Temple's bound by hand for the lowest S level of charges −3, −1, +12 with masses 2, 1, ∞

Particles 1, 2 and 3 have charges −3, −1, +12 and masses 2, 1, ∞, and move in continuous space. With ħ = 1,
H = p₁²/4 + p₂²/2 − 36/r₁ − 12/r₂ + 3/r₁₂,
where r₁ and r₂ are measured from particle 3.
The S sector has L = 0 and even parity. Its continuum starts at E∞ = −1296, the 1s energy of the pair (1, 3). Enclose its lowest level E₁ with a single exponential, relative to the binding energy B = E∞ − E₁.

Bounds are rounded outwards (lower ones down, upper ones up). Gaps and the final percentages come from the printed numbers.

The next level. Removing the positive term 3/r₁₂ lowers the first levels to −1368 (1s1s), −1314 (1s2s) and −1304 (1s3s). On 1s1s and 1s2s, r₁₂ has the matrix D ≈ [0.12725, −0.046097; −0.046097, 0.50057], and by Cauchy–Schwarz 1/r₁₂ is at least the operator that is D⁻¹ on them and 0 elsewhere (Bazley's projection). Adding 3D⁻¹ to their energies gives [−1343.61, 2.25; 2.25, −1307.80], with eigenvalues −1343.75 and −1307.66. 1s3s and the higher states stay put, so, rounding down, E₂ ≥ −1307.7. With no level in between, (H − E₁)(H + 1307.7) ≥ 0, which is Temple's E₁ ≥ ⟨H⟩ − σ²/(−1307.7 − ⟨H⟩) for a state with ⟨H⟩ < −1307.7 and variance σ².

An uncorrelated function. Take φ = exp(−72r₁ − 9.5r₂), with θᵢ the angle at particle i:
Hφ/φ = −1341.125 − 2.5/r₂ + 3/r₁₂.
Here ⟨1/r₂⟩ = 9.5 and ⟨1/r₁₂⟩ ≈ 9.2569, so ⟨H⟩ ≈ −1341.125 − 23.750 + 27.771 = −1337.104, which rounds up to −1337.10. Also ⟨1/r₁₂²⟩ ≈ 163.37, ⟨1/r₂²⟩ = 180.5 and ⟨1/(r₂r₁₂)⟩ ≈ 150.17. The covariances of 1/r₂ and 1/r₁₂ are
[90.3, 62.2; 62.2, 77.7].
Weighted by the coefficients in Hφ/φ, the diagonal gives 564 + 699 and the cross terms −933, so σ² ≈ 330. Subtracting 330/29.4 gives −1348.33 ≤ E₁ ≤ −1337.10.

A correlated function. Take φ = exp(−72r₁ − 10r₂ + 0.4r₁₂):
Hφ/φ = −1346.12 − 2/r₂ + 2.4/r₁₂ + 14.4 cos θ₁ + 4 cos θ₂.
Here ⟨1/r₂⟩ ≈ 9.610, ⟨1/r₁₂⟩ ≈ 9.339, ⟨cos θ₁⟩ ≈ 0.1353 and ⟨cos θ₂⟩ ≈ 0.9739, so ⟨H⟩ ≈ −1346.120 − 19.220 + 22.414 + 1.948 + 3.896 = −1337.082, which rounds up to −1337.08. The covariances of 1/r₂, 1/r₁₂, cos θ₁ and cos θ₂ are
[92.7, 63.3, 0.879, −0.478; 63.3, 78.7, −0.0595, −0.429; 0.879, −0.0595, 0.329, −0.00595; −0.478, −0.429, −0.00595, 0.00794].
Weighted by the coefficients in Hφ/φ, the diagonal gives 370.8 + 453.3 + 68.2 + 0.1 and the cross terms −663.7, so σ² ≈ 228.7. Subtracting 228.7/29.38 gives −1344.87 ≤ E₁ ≤ −1337.08.

For scale, a separate calculation with 111 Hylleraas terms gives −1337.2082 ≤ E₁ ≤ −1337.2055, whose upper end gives B ≈ 41.2. These are several choices of exp(−αr₁ − βr₂ + γr₁₂), some tuned on a coarse grid:
choice | α, β, γ | E₁ ≤ | σ² | E₁ ≥ | gap/B
hydrogenic | 72, 12, 0 | −1333.36 | 1057 | −1374.6 | 1.0
tuned for ⟨H⟩ at γ = 0 | 72, 9, 0 | −1337.129 | 339.1 | −1348.66 | 0.28
tuned for Temple at γ = 0 | 72, 9.5, 0 | −1337.10 | 330 | −1348.33 | 0.27
tuned for ⟨H⟩ | 72, 9.5, 0.3 | −1337.16 | 245.3 | −1345.49 | 0.20
tuned for Temple | 72, 10, 0.4 | −1337.08 | 228.7 | −1344.87 | 0.19
exact cusps | 72, 12, 2 | −1336.00 | 1670 | −1395.1 | 1.4

One more term, ψ = (1 + t f) exp(−72r₁ − 10r₂ + 0.4r₁₂), with t chosen for the lower bound:
f | t | E₁ ≤ | σ² | E₁ ≥ | gap/B
r₁₂² | −0.54 | −1337.00 | 211 | −1344.21 | 0.18
r₁r₂ cos θ₃ | 1.4 | −1337.09 | 198 | −1343.83 | 0.16
r₂² | 6.6 | −1336.06 | 210.8 | −1343.50 | 0.18
The table leaves out f = r₁₂, (r₁ − r₂)², r₁r₂, r₁, r₂ and (r₁₂ − r₂), each of which removes under 3% of the lower bound's error. For f = r₂², in Lehmann's form, E₁ ≥ −1307.7 + ‖(H + 1307.7)ψ‖²/⟨ψ|H + 1307.7|ψ⟩ ≈ −1307.7 − (1092 + 61.14t + 1.671t²)/(29.38 + 2.049t + 0.02078t²), which at t = 6.6 is at least −1343.50.

Measured from −1337.2055, that function's upper bound is 2.8% of B higher and its lower bound 15% lower, against 75% without repulsion. Bazley's small matrix itself gives E₁ ≥ −1343.8, which is 16% lower.